The one-dimensional exponential model of [He–H–H–H–He]³⁺

Four electrons on a continuous line repel by w(r) = exp(−r/3), in atomic units. Fixed nuclei of charges 2, 1, 1, 1 and 2 at x = −8, −4, 0, 4 and 8 attract each with v(x) = −2 exp(−|x + 8|/3) − exp(−|x + 4|/3) − exp(−|x|/3) − exp(−|x − 4|/3) − 2 exp(−|x − 8|/3). E is the lowest singlet, and E′ the lowest triplet. Nuclear repulsion is not included.

Bounds, including those on v, orbital energies and Onsager's cost, are rounded outwards (lower ones down, upper ones up). Gaps and the percentage recovered come from the printed numbers.

Cutting the line at ±16 with Neumann conditions can only lower E, and v ≥ −0.165 outside. With one, two, three or four electrons out there, their repulsion dropped and the rest bounded as below, the energy is at least −5.093 − 0.165 = −5.258, −3.713 − 2 × 0.165 = −4.043, −1.861 − 3 × 0.165 = −2.356 or −4 × 0.165 = −0.660. So a lower bound for |x| < 16 holds on the whole line, up to −5.258.

At the nuclei, v(0) = −2 exp(−8/3) − exp(−4/3) − 1 − exp(−4/3) − 2 exp(−8/3) = −1.805, v(4) = −2 exp(−4) − exp(−8/3) − exp(−4/3) − 1 − 2 exp(−4/3) = −1.897 and v(8) = −2 exp(−16/3) − exp(−4) − exp(−8/3) − exp(−4/3) − 2 = −2.361. Inside the cuts, orbitals 1 to 6 have energies of at least −1.861, −1.861, −1.622, −1.595, −1.480, −1.292. Dropping w gives E ≥ −2 × 1.861 − 2 × 1.861 = −7.444.

Onsager: w is positive definite, so the four electrons with countercharges 1, 0.6, 0.3, 0.6 and 1 at −8, −4, 0, 4 and 8 have energy ≥ 0, self-terms included. In place of their repulsion, v becomes −exp(−|x + 8|/3) − 0.4 exp(−|x + 4|/3) − 0.7 exp(−|x|/3) − 0.4 exp(−|x − 4|/3) − exp(−|x − 8|/3), at a cost of ½(4 + 1² + 0.6² + 0.3² + 0.6² + 1²)w(0) + 1.56w(4) + 0.96w(8) + 1.2w(12) + w(16) ≤ 3.910. The new levels inside the cuts give E ≥ −2 × 0.875 − 2 × 0.869 − 3.910 = −7.398, recovering 4% of w's effect (about 1.16).

A preliminary trial state gives E ≤ −6.27. Bazley's inequality w ≥ P[P(w + c)⁻¹P]⁻¹P − c holds for any projection P and shift c > 0. If P keeps the orbital products with energy under the cutoff −6.27 + 6c, all others stay at or above −6.27, and a finite matrix gives the bound. Projected singly, the pairs in the orbitals (1,1,2,2), even or odd under exchange, would trade means for harmonic means:
pair | number | ⟨w⟩ | 1/⟨1/(w + 0.02)⟩ − 0.02
(1,1) even | 1 | 0.349 | 0.033
(1,2) odd | 3 | 0.3488 − 0.3403 ≈ 0.0085 | 0.0076
(1,2) even | 1 | 0.3488 + 0.3403 ≈ 0.6891 | 0.6114
(2,2) even | 1 | 0.349 | 0.033
First order is about −7.444 + 0.349 + 3 × 0.0085 + 0.6891 + 0.349 ≈ −6.031. The cutoff −6.15 keeps 140 singlets and gives −6.287. The best trial state's main configurations in the first eight orbitals have these uncertified weights.
orbitals | energy | in that matrix's lowest state | in the best trial state
(1,2,2,3) | −1.861 − 2 × 1.861 − 1.622 = −7.205 | 0.3198 | 0.3152
(1,1,2,2) | −2 × 1.861 − 2 × 1.861 = −7.444 | 0.2218 | 0.2146
(1,1,2,4) | −2 × 1.861 − 1.861 − 1.595 = −7.178 | 0.1528 | 0.1547
(1,2,3,4) | −1.861 − 1.861 − 1.622 − 1.595 = −6.939 | 0.1074 | 0.1164
(1,1,3,3) | −2 × 1.861 − 2 × 1.622 = −6.966 | 0.0311 | 0.0324
(2,2,4,4) | −2 × 1.861 − 2 × 1.595 = −6.912 | 0.0235 | 0.0240
(1,1,2,6) | −2 × 1.861 − 1.861 − 1.292 = −6.875 | 0.0230 | 0.0219
all others | – | 0.1206 | 0.1208

Rayleigh–Ritz with walls at ±16 gives upper bounds, and gaps are relative to w's effect, 1.16.
c | cutoff | Neumann states | lower | upper | gap | time
0.02 | −6.15 | 140 | −6.2862 | −6.2779 | 0.72% | 0.10 s
0.1 | −5.67 | 353 | −6.2834 | −6.2810 | 0.21% | 0.20 s
0.2 | −5.07 | 919 | −6.2826 | −6.2813 | 0.11% | 0.57 s
With fewer states, Neumann cuts at ±10 give −6.358 inside and −6.356 outside, and walls there give −6.211. Neumann cuts at ±12 give −6.285 inside and −5.716 outside, and walls there give −6.280. Altogether −6.2826 ≤ E ≤ −6.2813.

The same method encloses the other state.
state | bound without w (inside the cuts) | main orbitals and weight | lower | upper | minus E
lowest triplet | −7.205 | (1,1,2,3), 41% | −6.2511 | −6.2500 | [0.0302, 0.0326]

Moving the five nuclei gives:
spacings | nuclear repulsion | that plus E | E′ − E
3, 3, 3, 3 | 6w(3) + 5w(6) + 4w(9) + 4w(12) = 3.1564 | [−4.2035, −4.2019] | [0.0687, 0.0719]
3.5, 3.5, 3.5, 3.5 | 6w(3.5) + 5w(7) + 4w(10.5) + 4w(14) = 2.5117 | [−4.2415, −4.2398] | [0.0445, 0.0479]
4, 4, 4, 4 | 6w(4) + 5w(8) + 4w(12) + 4w(16) = 2.02157 | [−4.2611, −4.2597] | [0.0302, 0.0326]
4.5, 4.5, 4.5, 4.5 | 6w(4.5) + 5w(9) + 4w(13.5) + 4w(18) = 1.6421 | [−4.2700, −4.2682] | [0.0199, 0.0240]
5.5, 5.5, 5.5, 5.5 | 6w(5.5) + 5w(11) + 4w(16.5) + 4w(22) = 1.1060 | [−4.2702, −4.2672] | [0.0087, 0.0143]